Anticommutators of three-fermion operators for the Hubbard model on a graph of nine sites and ten bonds

The number of electrons is free. H is the hopping below for each spin, plus U(n↑ − ½)(n↓ − ½) on each site. Enclose the lowest eigenvalue E₀ for
  (a) the hopping (−c₁†c₂ − c₁†c₃ − 2c₂†c₄ − 2c₃†c₄ − 4c₄†c₅ − 4c₄†c₆ − 2c₄†c₇ − 2c₄†c₈ − c₇†c₉ − c₈†c₉ + h.c.), with U = 8
  (b) the hopping (−4c₁†c₂ − 4c₁†c₃ − c₂†c₄ − c₃†c₄ − c₄†c₅ − c₄†c₆ − c₄†c₇ − c₄†c₈ − 4c₇†c₉ − 4c₈†c₉ + h.c.), with U = 32, 32, 32, 32, 8, 8, 32, 32, 32 site by site
  (c) the hopping (−4c₁†c₂ − 4c₁†c₃ − 4c₂†c₄ − 4c₃†c₄ − c₄†c₅ − c₄†c₆ − 4c₄†c₇ − 4c₄†c₈ − 4c₇†c₉ − 4c₈†c₉ + h.c.), with U = 8

Bounds are rounded outwards (lower ones down, upper ones up). Percentages come from the rounded numbers as printed.

(a) For the annihilator χ of one site and spin, let ζ = 2n − 1 for the opposite spin there. Let η be (U/8)ζχ plus each neighbour's annihilator times a share of that bond's hopping. Then η†η + ηη† is the number r², the sum of the squared coefficients. With A = rχ + η and B = rχ − η, A†A + BB† = 2r(r + K), where K is the site's shares of the bonds plus half its interaction. So K ≥ −r. Take
  at c₁, η = ζc₁ − (1/2)c₂ − (1/2)c₃, r² = 1 + 1/4 + 1/4 = 3/2
  at c₂, η = ζc₂ − (1/2)c₁ − (1/2)c₄, r² = 1 + 1/4 + 1/4 = 3/2
  at c₃, η = ζc₃ − (1/2)c₁ − (1/2)c₄, r² = 1 + 1/4 + 1/4 = 3/2
  at c₄, η = ζc₄ − (3/2)c₂ − (3/2)c₃ − (7/2)c₅ − (7/2)c₆ − (3/2)c₇ − (3/2)c₈, r² = 1 + 9/4 + 9/4 + 49/4 + 49/4 + 9/4 + 9/4 = 69/2
  at c₅, η = ζc₅ − (1/2)c₄, r² = 1 + 1/4 = 5/4
  at c₆, η = ζc₆ − (1/2)c₄, r² = 1 + 1/4 = 5/4
  at c₇, η = ζc₇ − (1/2)c₄ − (1/2)c₉, r² = 1 + 1/4 + 1/4 = 3/2
  at c₈, η = ζc₈ − (1/2)c₄ − (1/2)c₉, r² = 1 + 1/4 + 1/4 = 3/2
  at c₉, η = ζc₉ − (1/2)c₇ − (1/2)c₈, r² = 1 + 1/4 + 1/4 = 3/2
Each bond's two shares add up to its hopping, so H is the sum of the K over sites and spins, and E₀ ≥ −2(√6/2 + √6/2 + √6/2 + √138/2 + √5/2 + √5/2 + √6/2 + √6/2 + √6/2) = −2√5 − 6√6 − √138 ≥ −30.9165.

For an upper bound, use a product of dimers, between which hopping has mean 0. A dimer with hopping t and repulsions U and U′ has the ground-state energy −√(4t² + (U + U′)²/16), and a lone electron has −U/4. Take the dimers 1–2, 4–6 and 8–9, and one electron on each remaining site. Then E₀ ≤ −√(4 + 16) − √(64 + 16) − √(4 + 16) − 2 − 2 − 2 = −6 − 8√5 ≤ −23.8885.

Hence −30.9165 ≤ E₀ ≤ −23.8885, a gap of 119% of the trial energy's depth below the level of separate atoms (at −18).

(b) Take
  at c₁, η = 4ζc₁ − 2c₂ − 2c₃, r² = 16 + 4 + 4 = 24
  at c₂, η = 4ζc₂ − 2c₁ − (1/2)c₄, r² = 16 + 4 + 1/4 = 81/4
  at c₃, η = 4ζc₃ − 2c₁ − (1/2)c₄, r² = 16 + 4 + 1/4 = 81/4
  at c₄, η = 4ζc₄ − (1/2)c₂ − (1/2)c₃ − c₅ − c₆ − (1/2)c₇ − (1/2)c₈, r² = 16 + 1/4 + 1/4 + 1 + 1 + 1/4 + 1/4 = 19
  at c₅, η = ζc₅, r² = 1
  at c₆, η = ζc₆, r² = 1
  at c₇, η = 4ζc₇ − (1/2)c₄ − 2c₉, r² = 16 + 1/4 + 4 = 81/4
  at c₈, η = 4ζc₈ − (1/2)c₄ − 2c₉, r² = 16 + 1/4 + 4 = 81/4
  at c₉, η = 4ζc₉ − 2c₇ − 2c₈, r² = 16 + 4 + 4 = 24
So E₀ ≥ −2(2√6 + 9/2 + 9/2 + √19 + 1 + 1 + 9/2 + 9/2 + 2√6) = −40 − 8√6 − 2√19 ≥ −68.3138.

Take the dimers 1–2, 4–5 and 7–9, and one electron on each remaining site. Then E₀ ≤ −√(64 + 256) − √(4 + 100) − √(64 + 256) − 8 − 2 − 8 = −18 − 16√5 − 2√26 ≤ −63.9751.

Hence −68.3138 ≤ E₀ ≤ −63.9751, a gap of 109% of the trial energy's depth below the level of separate atoms (at −60).

(c) Take
  at c₁, η = ζc₁ − (5/2)c₂ − (5/2)c₃, r² = 1 + 25/4 + 25/4 = 27/2
  at c₂, η = ζc₂ − (3/2)c₁ − c₄, r² = 1 + 9/4 + 1 = 17/4
  at c₃, η = ζc₃ − (3/2)c₁ − c₄, r² = 1 + 9/4 + 1 = 17/4
  at c₄, η = ζc₄ − 3c₂ − 3c₃ − c₅ − c₆ − 3c₇ − 3c₈, r² = 1 + 9 + 9 + 1 + 1 + 9 + 9 = 39
  at c₅, η = ζc₅, r² = 1
  at c₆, η = ζc₆, r² = 1
  at c₇, η = ζc₇ − c₄ − (3/2)c₉, r² = 1 + 1 + 9/4 = 17/4
  at c₈, η = ζc₈ − c₄ − (3/2)c₉, r² = 1 + 1 + 9/4 = 17/4
  at c₉, η = ζc₉ − (5/2)c₇ − (5/2)c₈, r² = 1 + 25/4 + 25/4 = 27/2
So E₀ ≥ −2(3√6/2 + √17/2 + √17/2 + √39 + 1 + 1 + √17/2 + √17/2 + 3√6/2) = −4 − 6√6 − 4√17 − 2√39 ≥ −47.6794.

Take the dimers 1–3, 4–8 and 7–9, and one electron on each remaining site. Then E₀ ≤ −√(64 + 16) − √(64 + 16) − √(64 + 16) − 2 − 2 − 2 = −6 − 12√5 ≤ −32.8328.

Hence −47.6794 ≤ E₀ ≤ −32.8328, a gap of 100% of the trial energy's depth below the level of separate atoms (at −18).